The order of the low levels of BeLiHe⁷⁺ (line with spacings R and 2R, R = 0.8 bohr)

Two electrons move in the continuum around fixed nuclei: Be, Li and He lie on a line in that order, with spacings R and 2R, where R = 0.8. In atomic units Ĥ = h₁ + h₂ + 1/r₁₂, with h = −∇²/2 − 4/r_Be − 3/r_Li − 2/r_He. Energies omit the nuclear repulsion, 12/0.8 + 6/1.6 + 8/2.4 ≈ 22.083. The point group is C∞v, of whose rotations about the z axis only multiples of 45° are used to sort the states. Levels are numbered 1¹Σ⁺, 2¹Σ⁺, … in each sector. How much of their order can be proved?

Bounds are rounded outwards (lower ones down, upper ones up). Gaps come from the printed numbers.

The states of h below −2 are counted by the eigenvalues above 1 of its Birman–Schwinger kernel. Expanding that in 1950 Sturmians, with a bound on the rest, shows that eigenvalue number 29 is at most 0.979, so there are only 28: 10×σ + 5×π + 3×δ + φ. Gaussian orbitals |i⟩ approximate those, and 2×π + 4×σ more allow for correlation. Bounds on their residuals prove h ≥ Σ eᵢ|i⟩⟨i| − 2(1 − P), where P projects on all 36. These are the main ones used below, with their radius about the centre of charge, their mean inverse distance from each kind of centre (which shows where they sit) and their e:

orbital | √⟨r²⟩ | ⟨1/r_Be⟩ | ⟨1/r_Li⟩ | ⟨1/r_He⟩ | e
1σ | 0.788 | 3.56 | 1.71 | 0.45 | −12.993
2σ | 0.656 | 1.89 | 2.90 | 0.59 | −9.413
1π | 1.07 | 1.21 | 1.18 | 0.48 | −5.804
3σ | 1.50 | 0.56 | 0.86 | 1.81 | −5.714
4σ | 1.5 | 1.08 | 0.82 | 0.58 | −4.783
5σ | 1.6 | 0.99 | 1.01 | 0.48 | −3.926
2π | 1.5 | 0.79 | 0.81 | 0.63 | −3.924

Without repulsion a configuration has its bare energy, the sum of its e. A state with an electron outside P is only known to lie above −12.993 − 2 = −14.993, a ceiling on every bound from these orbitals. Bazley's projection restores part of the repulsion: by Cauchy–Schwarz, 1/r₁₂ is at least the operator that is (Q r₁₂ Q)⁻¹ on a set Q of configurations and 0 elsewhere, so that replacement lowers every level. Here Q holds all 1296 products, and the true Ĥ in the same space gives upper bounds (21 s). Each gap is relative to the level's distance below the one-electron ion at −12.989.

level | leading configuration (uncertified) | its bare energy | lower | upper | gap
1¹Σ⁺ | (1σ)² 97% | −12.993 − 12.993 = −25.986 | −24.044 | −23.890 | 1.4%
1³Σ⁺ | 1σ 2σ over 99% | −12.993 − 9.413 = −22.406 | −21.270 | −21.240 | 0.36%
2¹Σ⁺ | 1σ 2σ 95% | −12.993 − 9.413 = −22.406 | −20.646 | −20.463 | 2.4%
2³Σ⁺ | 1σ 3σ 98% | −12.993 − 5.714 = −18.707 | −18.155 | −18.143 | 0.23%
3¹Σ⁺ | 1σ 3σ 97% | −12.993 − 5.714 = −18.707 | −18.124 | −18.102 | 0.43%
1³Π | 1σ 1π 98% | −12.993 − 5.804 = −18.797 | −17.782 | −17.751 | 0.65%
1¹Π | 1σ 1π 96% | −12.993 − 5.804 = −18.797 | −17.657 | −17.587 | 1.5%
4¹Σ⁺ | (2σ)² 91% | −9.413 − 9.413 = −18.826 | −17.266 | −17.125 | 3.4%
3³Σ⁺ | 1σ 4σ 97% | −12.993 − 4.783 = −17.776 | −16.969 | −16.949 | 0.51%
5¹Σ⁺ | 1σ 4σ 89% | −12.993 − 4.783 = −17.776 | −16.875 | −16.810 | 1.7%
2³Π | 1σ 2π 95% | −12.993 − 3.924 = −16.917 | −16.229 | −16.203 | 0.81%
2¹Π | 1σ 2π 93% | −12.993 − 3.924 = −16.917 | −16.202 | −16.162 | 1.3%
4³Σ⁺ | 1σ 5σ 80% | −12.993 − 3.926 = −16.919 | −16.115 | −16.083 | 1.0%

The same calculation puts every other level at −16.071 or above, so exactly 5·1 + 2·2 + 4·3 + 2·6 = 33 states lie lower, counting each level's spin and spatial degeneracy. The proved order is 1¹Σ⁺ < 1³Σ⁺ < 2¹Σ⁺ < 2³Σ⁺ < 3¹Σ⁺ < 1³Π < 1¹Π < 4¹Σ⁺ < 3³Σ⁺ < 5¹Σ⁺ < 2³Π < 2¹Π < 4³Σ⁺. Repulsion puts 3¹Σ⁺ below 4¹Σ⁺, although 1σ 3σ starts 0.119 above (2σ)².

Separate Temple–Lehmann bounds with correlated Gaussians narrow 1¹Σ⁺ to [−23.9000783, −23.9000327], 1³Σ⁺ to [−21.2430421, −21.2429523], 2¹Σ⁺ to [−20.47746, −20.47689] and 1³Π to [−17.75610, −17.75493].

Where one configuration makes up at least half of both a triplet and a singlet of the same symmetry, the best of these enclosures test Hund's rule. The means are those of the pure configuration in each spin:

configuration | levels | ⟨r₁₂⟩ | ⟨1/r₁₂⟩ | singlet − triplet | lower level
1σ 2σ | 1³Σ⁺, 2¹Σ⁺ | 0.967, 0.710 | 1.18, 2.00 | [0.7654923, 0.7661521] | triplet
1σ 3σ | 2³Σ⁺, 3¹Σ⁺ | 1.99, 1.98 | 0.579, 0.627 | [0.019, 0.053] | triplet
1σ 1π | 1³Π, 1¹Π | 1.09, 0.994 | 1.08, 1.30 | [0.09793, 0.16910] | triplet
1σ 4σ | 3³Σ⁺, 5¹Σ⁺ | 1.40, 1.38 | 0.848, 1.01 | [0.074, 0.159] | triplet
1σ 2π | 2³Π, 2¹Π | 1.63, 1.62 | 0.750, 0.804 | [0.001, 0.067] | triplet